16 bosons with inverse-square, Coulomb and linear forces in 3D

In the 3D continuum (ħ = 1), 16 bosons have H = Σ pᵢ²/2 + Σ (1/(4rᵢⱼ²) − 1/rᵢⱼ + rᵢⱼ/2), with 120 pairs. Bound the lowest energy E at zero total momentum.

Final and intermediate bounds are rounded outwards (lower ones down, upper ones up), with their coefficients rounded in the safe direction. Gaps come from the printed numbers.

1. Hall and Post's identity. At zero total momentum Σ pᵢ² = Σ (pᵢ − pⱼ)²/16, so H is 1/8 of a sum over pairs of h = −∇² + 2/r² − 8/r + 4r.

2. A Coulomb envelope. Positive powers of r are convex in 1/r, so they lie above their tangents, and −∇² − g/r ≥ −g²/(2ℓ + 2)² at angular momentum ℓ. The term 2/r² acts as ℓ = 1.
Touching at r = 0.8, h ≥ −∇² + 2/r² + 6.4 − 10.56/r ≥ 6.4 − 10.56²/16 ≥ −0.570.
So E ≥ 15(−0.570) = −8.55.

3. Local energies. If φu > 0 and Q = r(h − ε)(φu)/φ ≥ 0, then h ≥ ε at that angular momentum, by Barta's inequality. The polynomial u is the series solution of Q = 0, cut off and rounded down.
ε = −0.2, φ = r·exp(−3.2r): Q = −ru″ − (4 − 6.4r)u′ + (4.8 − 10.04r + 4r²)u.
Then u = 1 + 1.2r gives Q ≥ 3.4r − 8.05r² + 4.8r³ ≥ 0, as 8.05² ≤ 4·3.4·4.8.
ε = −0.02, φ = r·exp(−3.7r): Q = −ru″ − (4 − 7.4r)u′ + (6.8 − 13.67r + 4r²)u.
Then u = 1 + 1.7r + 1.047r² gives Q ≥ 3.3762r² − 7.5125r³ + 4.188r⁴ ≥ 0, as 7.5125² ≤ 4·3.3762·4.188.
ε = 0.04, φ = r·exp(−4.1r): Q = −ru″ − (4 − 8.2r)u′ + (8.4 − 16.85r + 4r²)u.
Then u = 1 + 2.1r + 1.80r² + 0.736r³ gives Q ≥ 0.01r + 0.007r² + 2.358r³ − 5.202r⁴ + 2.944r⁵ ≥ 0, as 5.202² ≤ 4·2.358·2.944.
ε = 0.08, φ = r·exp(−4.5r): Q = −ru″ − (4 − 9r)u′ + (10 − 20.33r + 4r²)u.
Then u = 1 + 2.5r + 2.717r² + 1.625r³ + 0.5317r⁴ gives Q ≥ 0.001r² + 0.00079r³ + 2.2899r⁴ − 4.3095r⁵ + 2.1268r⁶ ≥ 0, as 4.3095² ≤ 4·2.2899·2.1268.
The first polynomial gives E ≥ 15(−0.2) = −3, and the last E ≥ 15·0.08 = 1.2.

4. A trial state. With all 16 in exp(−r²/2), the relative motion has the oscillator energy 45/2, half of it kinetic, and Σ⟨1/rᵢⱼ²⟩ = 120, Σ⟨1/rᵢⱼ⟩ = 120·√(2/π) ≥ 95.746 and Σ⟨rᵢⱼ⟩ = 120·2√(2/π) ≤ 191.50.

5. The upper bound. Stretching that state by t gives ⟨H⟩ ≤ 165/(4t²) − 95.746/t + 95.75t. At t = 0.62, E ≤ 12.25.

Result: 1.2 ≤ E ≤ 12.25. Relative to the trial state's kinetic energy, (45/4)/0.62² ≈ 29.3, the gaps are 71.0% (Coulomb envelope), 52.0% (first polynomial) and 37.7% (last polynomial). The pair's numerical solution, which guided each ε, would give 1.81 (uncertified).

Second case. 16 bosons have H = Σ pᵢ²/2 + Σ (1/(4rᵢⱼ²) − 4/rᵢⱼ + rᵢⱼ), with 120 pairs.

1. Hall and Post's identity. At zero total momentum Σ pᵢ² = Σ (pᵢ − pⱼ)²/16, so H is 1/8 of a sum over pairs of h = −∇² + 2/r² − 32/r + 8r.

2. A Coulomb envelope. The term 2/r² acts as ℓ = 1.
Touching at r = 0.2, h ≥ −∇² + 2/r² + 3.2 − 32.32/r ≥ 3.2 − 32.32²/16 ≥ −62.09.
So E ≥ 15(−62.09) ≥ −931.4.

3. Local energies.
ε = −61.67, φ = r·exp(−8.8r): Q = −ru″ − (4 − 17.6r)u′ + (3.2 − 15.77r + 8r²)u.
Then u = 1 + 0.8r gives Q ≥ 0.87r − 4.62r² + 6.4r³ ≥ 0, as 4.62² ≤ 4·0.87·6.4.
Hence E ≥ 15(−61.67) ≥ −925.1.

4. A trial state. As in the last case.

5. The upper bound. Stretching that state by t gives ⟨H⟩ ≤ 165/(4t²) − 382.98/t + 191.5t. At t = 0.21, E ≤ −848.1.

Result: −925.1 ≤ E ≤ −848.1. Relative to the trial state's kinetic energy, (45/4)/0.21² ≈ 255, the gaps are 32.7% (Coulomb envelope) and 30.2% (last polynomial). The pair's numerical solution would give −922.9 (uncertified).

Third case. 16 bosons have H = Σ pᵢ²/2 + Σ (1/(4rᵢⱼ²) − 2/rᵢⱼ + 4rᵢⱼ), with 120 pairs.

1. Hall and Post's identity. At zero total momentum Σ pᵢ² = Σ (pᵢ − pⱼ)²/16, so H is 1/8 of a sum over pairs of h = −∇² + 2/r² − 16/r + 32r.

2. A Coulomb envelope. The term 2/r² acts as ℓ = 1.
Touching at r = 0.4, h ≥ −∇² + 2/r² + 25.6 − 21.12/r ≥ 25.6 − 21.12²/16 ≥ −2.28.
So E ≥ 15(−2.28) = −34.2.

3. Local energies.
ε = −0.8, φ = r·exp(−6.4r): Q = −ru″ − (4 − 12.8r)u′ + (9.6 − 40.16r + 32r²)u.
Then u = 1 + 2.4r gives Q ≥ 13.6r − 64.4r² + 76.8r³ ≥ 0, as 64.4² ≤ 4·13.6·76.8.
ε = −0.3, φ = r·exp(−7.5r): Q = −ru″ − (4 − 15r)u′ + (14 − 55.95r + 32r²)u.
Then u = 1 + 3.5r + 4.5r² gives Q ≥ 0.55r + 34.1r² − 140r³ + 144r⁴ ≥ 0, as 140² ≤ 4·34.1·144.
ε = 0.18, φ = r·exp(−8.3r): Q = −ru″ − (4 − 16.6r)u′ + (17.2 − 69.07r + 32r²)u.
Then u = 1 + 4.3r + 7.62r² + 6.61r³ gives Q ≥ 0.07r + 0.067r² + 54.15r³ − 212.8r⁴ + 211.5r⁵ ≥ 0, as 212.8² ≤ 4·54.15·211.5.
ε = 0.31, φ = r·exp(−9r): Q = −ru″ − (4 − 18r)u′ + (20 − 81.31r + 32r²)u.
Then u = 1 + 5r + 10.86r² + 12.97r³ + 8.455r⁴ gives Q ≥ 0.09r + 0.15r² + 0.0134r³ + 70.789r⁴ − 272.44r⁵ + 270.56r⁶ ≥ 0, as 272.44² ≤ 4·70.789·270.56.
The first polynomial gives E ≥ 15(−0.8) = −12, and the last E ≥ 15·0.31 ≥ 4.6.

4. A trial state. As in the last case.

5. The upper bound. Stretching that state by t gives ⟨H⟩ ≤ 165/(4t²) − 191.49/t + 766t. At t = 0.31, E ≤ 49.0.

Result: 4.6 ≤ E ≤ 49.0. Relative to the trial state's kinetic energy, (45/4)/0.31² ≈ 117, the gaps are 71.1% (Coulomb envelope), 52.1% (first polynomial) and 37.9% (last polynomial). The pair's numerical solution would give 7.3 (uncertified).